A spin-6 Bose gas with collision energies 5, 6, 6, 4, 0, 8, 5: bounds for all particle numbers

N bosons of spin f = 6 share one spatial mode, so each has 13 states. With n_F the number of pairs of total spin F = 0, 2, 4, 6, 8, 10, 12,
H = 5 n₀ + 6 n₂ + 6 n₄ + 4 n₆ + 8 n₁₀ + 5 n₁₂.
Bound the ground-state energy E_N for every N, and the energy per pair e = lim 2E_N/N².

After allowing for any numerical error, bounds are rounded outwards (lower ones down, upper ones up), and the certificate's constant and x_F terms down. Gaps and percentages come from the printed numbers.

The energy per pair is linear in the fractions x_F of pairs with each F, and any condensate bounds it from above. In one Zeeman state the x_F are squared Clebsch–Gordan coefficients, and the energies are about 5 for |6⟩, 6.435 for |5⟩, 4.063 for |4⟩, 4.437 for |3⟩, 4.864 for |2⟩, 4.984 for |1⟩ and 4.938 for |0⟩. The lowest has x = (0, 0, 0, 0, 45/133, 110/437, 66/161). Among all superpositions of two Zeeman states, the following have the two lowest interior minima. The state √p |6⟩ + √(1 − p) |−1⟩ has at most 5 p² + 4.9837 (1 − p)² + 4.8023 p(1 − p), which is at most 3.697 at p = 0.498. The state √p |6⟩ + √(1 − p) |−2⟩ has at most 5 p² + 4.8641 (1 − p)² + 5.2361 p(1 − p), which is at most 3.775 at p = 0.485. Varying all 13 amplitudes gives e ≤ 3.697, with x ≈ (0, 0.037, 0.029, 0.149, 0.323, 0.131, 0.331).

For k = 1, …, 12, the rank-k multipole's square, N + 2 Σ R_k(F) n_F with the 6j symbol R_k(F) = 13{6 6 F; 6 6 k}, isn't negative. So G_k = Σ R_k(F) x_F ≥ −1/(N − 1), which tends to 0. Minimizing over the x_F under such conditions bounds e from below. Start from e ≥ 0 at x₈ = 1, and each time impose the violated one that gains most. Bounds come from the unrounded minima.
1. G₅ = (−5236 x₀ − 578 x₂ + 2320 x₄ − 903 x₆ − 930 x₈ + 1749 x₁₀ + 484 x₁₂)/5236 is −0.178 there. Imposing G₅ ≥ 0 gives e ≥ 1.716, at x₄ = 93/325 and x₈ = 232/325. In its place, G₂ (which was −0.48) would give 1.622, G₆ (which was −0.33) would give 1.244 and G₁ (which was −0.14) would give 0.714.
2. G₆ = (14212 x₀ − 1938 x₂ − 3800 x₄ + 5253 x₆ − 4710 x₈ + 5797 x₁₀ + 484 x₁₂)/14212 is −0.313 there. Imposing G₆ ≥ 0 gives e ≥ 3.199, at x₆ ≈ 0.108, x₈ ≈ 0.546 and x₁₀ ≈ 0.346. In its place, G₂ (which was −0.24) would give 2.486 and G₁ (which was −0.32) would give 2.319.
3. G₂ = (770 x₀ + 609 x₂ + 280 x₄ − 105 x₆ − 370 x₈ − 275 x₁₀ + 484 x₁₂)/770 is −0.401 there. Imposing G₂ ≥ 0 gives e ≥ 3.547, at x₆ ≈ 0.121, x₈ ≈ 0.354, x₁₀ ≈ 0.146 and x₁₂ ≈ 0.379. In its place, G₁ (which was −0.025) would give 3.230.
All 12 now hold. As Σ x_F = 1,
5 x₀ + 6 x₂ + 6 x₄ + 4 x₆ + 8 x₁₀ + 5 x₁₂ ≥ 3.5471 + 7.88 G₅ + 5.22 G₆ + 0.869 G₂ + 3.2439 x₀ + 3.3472 x₂ + 0.0411 x₄,
so for every N, 3.5471 N(N − 1) − 13.969 N ≤ 2E_N ≤ 3.697 N(N − 1). This certificate is rounded.

Unrounded, the best condensate has, for k ≤ 8, G₁ ≈ 0.15, G₂ ≈ 0.026, G₃ ≈ 0.18, G₄ ≈ 0.14, G₅ ≈ 0.00017, G₆ ≈ 6.1×10⁻⁵, G₇ ≈ 0.064, G₈ ≈ 0.081. With its energy rounded up to 3.697, the excess of 0.1499 over 3.5471 comes from the certificate's terms (multiplier times value in the unrounded state), led by 3.3472·0.0369 for x₂ (82%) and 0.869·0.0257 for G₂ (15%).

Any q of the bosons have at least the q-particle ground energy, so that energy per pair also bounds e. It can be taken for the plain H, or after subtracting the best multiples of the G_k.
q | levels | e ≥, plain | e ≥, with G_k | gap | time
2 | 7 | 0.000 | 3.547 | 14% | 1 ms
3 | 25 | 1.752 | 3.547 | 14% | 0.1 s
4 | 86 | 1.752 | 3.547 | 14% | 0.5 s
6 | 676 | 2.735 | 3.547 | 14% | 6 s
Gaps are shares of 62/13 − 3.697, the gain over the mean pair energy. So 3.547 ≤ e ≤ 3.697. With the energy capped at that upper bound, the linear program proves that the optimal condensate has x₀ ≤ 0.046 and a spin per boson, √(42 G₁), of at most 4.00.

At finite N, the bounds on E_N are:
N | ≥ (same certificate) | ≥ (linear program at this N) | ≤ (diagonalization) | ≤ (condensate)
4 | −6.7 | 2.9 | 10.6 | 22.2
5 | 0.5 | 8.5 | 25.5 | 37.0
6 | 11.2 | 17.0 | 41.1 | 55.5
8 | 43.4 | 46.5 | 82.3 | 103.6
9 | 64.8 | 67.2 | 112.0 | 133.1